Cutting porphine into fragments: lower bounds in the Hubbard model

The molecule is C₂₀H₁₄N₄, with the SMILES C1=Cc2cc3ccc(cc4nc(cc5ccc(cc1n2)[nH]5)C=C4)[nH]3. Its 24 heavy atoms, numbered in that order, have one π orbital each, and the 28 bonds are 1–2–…–20, 22–23, 1–19, 3–20, 5–24, 8–24, 10–23, 12–22, 14–21 and 17–21. The Hamiltonian is H = −t Σ hᵢⱼ + Σ εᵢnᵢ + U Σ nᵢ↑nᵢ↓, where hᵢⱼ = Σσ (c†ᵢσ cⱼσ + h.c.) hops along a bond. Here t = 1 and U = 2, so energies are in units of t. The site energy εᵢ is −0.5 on nitrogens 11 and 20, −2.5 on nitrogens 21 and 24, and 0 elsewhere.

We bound E₀, the lowest energy of this finite lattice model with 26 π electrons, using interacting pieces of at most five atoms.

Bounds are rounded outwards (lower ones down, upper ones up), unless marked “about”. Gaps and percentages come from the printed numbers.

From above, the best determinant found gives −26.855 and a matrix-product state of bond dimension 300 gives E₀ ≤ −28.228, with a hopping energy of −30.1. For a lower bound, put xᵢ = nᵢ − 1 and qᵢ = xᵢ²/2. Since Σxᵢ = 2, the on-site terms equal 2Σqᵢ − 0.5x₁₁ − 0.5x₂₀ − 2.5x₂₁ − 2.5x₂₄ − 4, and any multiple μ(Σxᵢ − 2) can be subtracted. If H is cut into pieces, E₀ is at least the sum of their lowest eigenvalues, each taken over all electron numbers N and spins S (Anderson's bound).

Start with the bonds. Each term is shared equally among those of the 28 pieces that contain it. Here μ = 1.2, which leaves a constant of −1.6. Like pieces share a row.

piece | how many | N, S | energy ≥
−h₁₂ + q₁ + q₂ − 0.6(x₁ + x₂) | 4 | 2, 0 | −1.562
−h₁,₁₉ + q₁ + (2/3)q₁₉ − 0.6x₁ − 0.4x₁₉ | 16 | 2, 0 | −1.633
−h₃,₂₀ + (2/3)q₃ + q₂₀ − 0.4x₃ − 0.85x₂₀ | 4 | 2, 0 | −1.660
−h₅,₂₄ + (2/3)q₅ + q₂₄ − 0.4x₅ − 1.85x₂₄ | 4 | 2, 0 | −1.961

So E₀ ≥ −1.6 − 4×1.562 − 16×1.633 − 4×1.660 − 4×1.961 = −48.460. The pieces' ground states disagree: ⟨q₅⟩ is 0.201 in {4, 5} but 0.275 in {5, 24} (the symmetry-averaged trial state has 0.197). Moving a little of a term to the piece where it contributes the higher energy raises the sum.

The next table tunes the shares, then adds a free-electron piece that spans the whole graph (its minimum is −Σ|one-electron levels|), and then lets overlapping pieces trade terms Sᵢ·Sⱼ, xᵢxⱼ and longer hops that cancel in the sum. Each entry has its own tuned μ. A linking piece is a bond that those rings miss, with its neighbours if that makes at most six.

pieces | how many | atoms in each | equal | tuned | free piece | trades | gap/hopping energy | seconds
bonds | 28 | 2 | −48.22 | −47.82 | −34.81 | −34.81 | 22% | 3.1
stars (an atom and its neighbours) | 24 | 3–4 | −34.22 | −31.73 | −31.21 | −31.03 | 9.3% | 5.0
connected triples | 40 | 3 | −36.90 | −34.83 | −32.32 | −32.00 | 13% | 5.9
pentagons with linking pieces | 12 | 5 | −32.97 | −30.72 | −30.40 | −29.56 | 4.4% | 8.6
connected sets of four | 60 | 4 | −35.71 | −31.57 | −31.11 | −30.18 | 6.5% | 23
bonds with all their neighbours | 28 | 4–5 | −33.73 | −30.95 | −30.69 | −29.26 | 3.4% | 17

For the bonds with all their neighbours, the three steps remove 51%, 5% and 26% of the equal shares' gap. Without the free piece, the tuned bonds do worse than simply dropping U, which gives about −41.59.

Here is a whole certificate on the pentagons with linking pieces, with the shares from the column “free piece” rounded. Here μ = −0.12, which leaves a constant of −4.24. Copies are images under the symmetries of H. A piece's slack is its mean in the symmetry-averaged trial state less its bound.

piece | copies | N, S | energy ≥ | slack
−0.97h₁₂ − 0.54(h₁,₁₉ + h₂₃) − 0.27(h₃,₂₀ + h₁₉,₂₀) + 1.96(q₁ + q₂) + 0.38(q₃ + q₁₉) + 1.12q₂₀ + 0.1(x₁ + x₂) + 0.15(x₃ + x₁₉) − 0.05x₂₀ | 2 | 5, 1/2 | −2.041 | 0.132
−0.29h₁,₁₉ − 0.07h₁₇,₁₈ − 0.51h₁₈,₁₉ − 0.44h₁₉,₂₀ + 0.04q₁ − 0.07q₁₇ + 0.84q₁₈ + 1.57q₁₉ + 0.44q₂₀ − 0.01x₁ + 0.01x₁₇ + 0.05x₁₈ − 0.04x₁₉ − 0.15x₂₀ | 4 | 6, 0 | −1.023 | 0.147
−0.15h₃₄ − 0.55h₄₅ − 0.34h₅₆ − 0.33h₅,₂₄ + 0.05q₃ + 1.16q₄ + 1.69q₅ + 0.23q₆ + 0.8q₂₄ + 0.03x₃ + 0.09x₄ + 0.08x₅ + 0.06x₆ − 0.45x₂₄ | 4 | 6, 0 | −1.032 | 0.168
−0.41(h₅₆ + h₇₈) − 0.09(h₅,₂₄ + h₈,₂₄) − 0.84h₆₇ + 0.38(q₅ + q₈) + 1.77(q₆ + q₇) + 0.4q₂₄ + 0.15(x₅ + x₈) + 0.08(x₆ + x₇) − 0.15x₂₄ | 2 | 6, 0 | −1.490 | 0.141
−0.03(h₁₂ + h₂₂,₂₃) − 0.17(h₁,₁₉ + h₂₃ + h₁₀,₂₃ + h₁₂,₂₂) − 0.34(h₃₄ + h₉,₁₀ + h₁₂,₁₃ + h₁₈,₁₉) − 0.29(h₃,₂₀ + h₁₀,₁₁ + h₁₁,₁₂ + h₁₉,₂₀) − 0.38(h₄₅ + h₈₉ + h₁₃,₁₄ + h₁₇,₁₈) − 0.25(h₅₆ + h₇₈ + h₁₄,₁₅ + h₁₆,₁₇) − 0.58(h₅,₂₄ + h₈,₂₄ + h₁₄,₂₁ + h₁₇,₂₁) − 0.16(h₆₇ + h₁₅,₁₆) + 0.03(x₁ + x₂ + x₂₂ + x₂₃) − 0.02(x₃ + x₄ + x₆ + x₇ + x₉ + x₁₀ + x₁₂ + x₁₃ + x₁₅ + x₁₆ + x₁₈ + x₁₉) − 0.12(x₅ + x₈ + x₁₄ + x₁₇) − 0.03(x₁₁ + x₂₀) − 1.33(x₂₁ + x₂₄) | 1 | free | −10.908 | 0.398

So E₀ ≥ −4.24 − 2×2.041 − 4×1.023 − 4×1.032 − 2×1.490 − 10.908 = −30.430. The slacks of all copies add up to 2.204, which is this certificate's gap up to rounding, and 30% of that lies in the piece on {3, 4, 5, 6, 24} and its images. The best entry in the table of all the cuts gives −29.26 ≤ E₀ ≤ −28.228.